Free energy of the spin-½ Heisenberg model on the triangle-centred kagome lattice with two types of bond at T = 5

The infinite triangle-centred kagome lattice has sites A to E in each cell (x,y). With a bare letter meaning cell 0, the bonds of type 1 are the translates of B–C, B–C(−1,0), B–E, B–E(0,−1), C–E and C–E(1,−1); those of type 2 are the translates of A–B, A–C(−1,0), A–E(0,−1), B–D, C–D and D–E. Each site has Pauli matrices σ = (X, Y, Z), and H is the sum of σᵢ·σⱼ over bonds of type 1 and −(1/2) σᵢ·σⱼ over bonds of type 2. Bound f = −T ln tr e^(−H/T) per site.

Bounds are rounded outwards (lower ones down, upper ones up). Gaps and their scale Δ come from the printed numbers, and Δ is rounded up.

Cover the lattice with copies of a tile of N sites. The product of their Gibbs states gives Nf ≤ −T ln tr e^(−H_tile/T) + ⟨cut bonds⟩ (Gibbs–Bogoliubov). For a lower bound, put bonds related by H's symmetries in one class, and divide each coupling in the tile by the share of its class that the tiles keep. H is then the mean of that tiling's symmetric images, and as f is concave in H, Nf is at least the scaled tile's free energy.

The tile 1 = A, 2 = B, 3 = C, 4 = D, 5 = E has these levels.
total spin 1/2: the characteristic polynomial has the factor E³ − E² − 29E − 39, and the levels are −3.882, −3, −1.559, −1, 6.442
total spin 3/2: the characteristic polynomial has the factor E³ − 4E² − 14E + 42, and the levels are −4, −3.483, 2.349, 5.133
total spin 5/2: 1
With them unrounded, the trace is 4e^(4/5) + 2e^(0.78) + 4e^(0.70) + 2e^(3/5) + 2e^(0.31) + … ≈ 39.493, and the cut bonds average zero, so f ≤ −3.6761. Scaling 1–2, 2–4, 3–4, 4–5 by 3/2 and 2–3, 2–5, 3–5 by 2 makes the trace 4e^(3/2) + 2e^(1.46) + 4e^(1.33) + 2e^(6/5) + 2e^(0.76) + … ≈ 61.946, so f ≥ −4.1263.

These are the bounds from the tiles found to keep the most squared coupling, with times that leave out that search.
N | bonds kept | f ≥ | f ≤ | time
5 | 7 of 12 | −4.1263 | −3.6761 | 0.03 s
10 | 16 of 24 | −4.0635 | −3.7102 | 0.2 s

Now order the sites by y, then x, then letter. Give each a shield, a few earlier sites, and let h be its bonds to earlier sites. By strong subadditivity, f is at least the mean over sites of ⟨h⟩ − T[S(site and shield) − S(shield)]. Each term alone is at least −T ln λmax(R), where R is e^(−h/T) traced over the site.
A has the earlier neighbours C(−1,0), E(0,−1), and R has eigenvalues 2.000, 2.075 (×3). Its shield then grows by E(1,−1), E(−1,0), E(2,−1), E(−2,0).
B has the earlier neighbours A, C(−1,0), E(0,−1), and R has eigenvalues 2.028 (×2), 2.321 (×4), 2.584 (×2). Its shield then grows by E(1,−1), E(−1,0), E(2,−1).
C has the earlier neighbours B, E(1,−1), and R has eigenvalues 2.000, 2.377 (×3). Its shield then grows by E(2,−1), E(−1,0), E(3,−1), E(−2,0).
D has the earlier neighbours C, B, and R has eigenvalues 2.000, 2.075 (×3). Its shield then grows by E(−1,0), E(2,−1), E(−2,0), E(1,−1).
E has the earlier neighbours D, C, B, and R has eigenvalues 2.028 (×2), 2.321 (×4), 2.584 (×2). Its shield then grows by E(−1,0), E(2,−1), E(−2,0).
So −ln(2.075 × 2.584 × 2.377 × 2.075 × 2.584) gives f ≥ −4.23. The Markov entropy decomposition instead minimizes that mean over density matrices that agree wherever their images under H's symmetries overlap, with shields grown to k sites. Its gap to the best tiling's f ≤ −3.7102 is given relative to Δ = 0.393, the most that the best lower bound lets f lie below −T ln 2.
k | unknown averages | f ≥ | gap/Δ | time
2 | 5 | −3.8791 | 43% | 0.3 s
3 | 21 | −3.8753 | 42% | 0.4 s
4 | 78 | −3.8591 | 38% | 0.9 s
5 | 386 | −3.8579 | 38% | 5 s
6 | 1204 | −3.8578 | 38% | 27 s

These are some uncertified averages in the density matrices that attain those bounds, with a dash where none of them holds the sites.
average | k = 2 | k = 3 | k = 6
⟨XX⟩ on B, C | −0.180 | −0.180 | −0.171
⟨XX⟩ on A, B | 0.056 | 0.054 | 0.058
⟨ZZ⟩ on A, E(1,−1) | – | 0.024 | 0.001
⟨ZZ⟩ on C(−1,0), E(1,−1) | – | −0.025 | −0.003
⟨ZZ⟩ on E(0,−1), E(1,−1) | – | 0.099 | −0.007
⟨ZZ⟩ on B, E(1,−1) | 0.333 | 0.305 | 0.024
⟨ZZ⟩ on B, E(2,−1) | – | 0.066 | 0.0005

For comparison, the high-temperature series −T ln 2 − (9/4)T⁻¹ + (21/20)T⁻² + (177/32)T⁻³ is no bound. It is set beside the bounds on f here.
T | k = 4 ≥ | tiles ≤ | series
20 | −13.973 | −13.930 | −13.972
10 | −7.144 | −7.063 | −7.140
5 | −3.860 | −3.710 | −3.829
5/2 | −2.394 | −2.142 | −2.111
5/4 | −1.813 | −1.451 | 0.838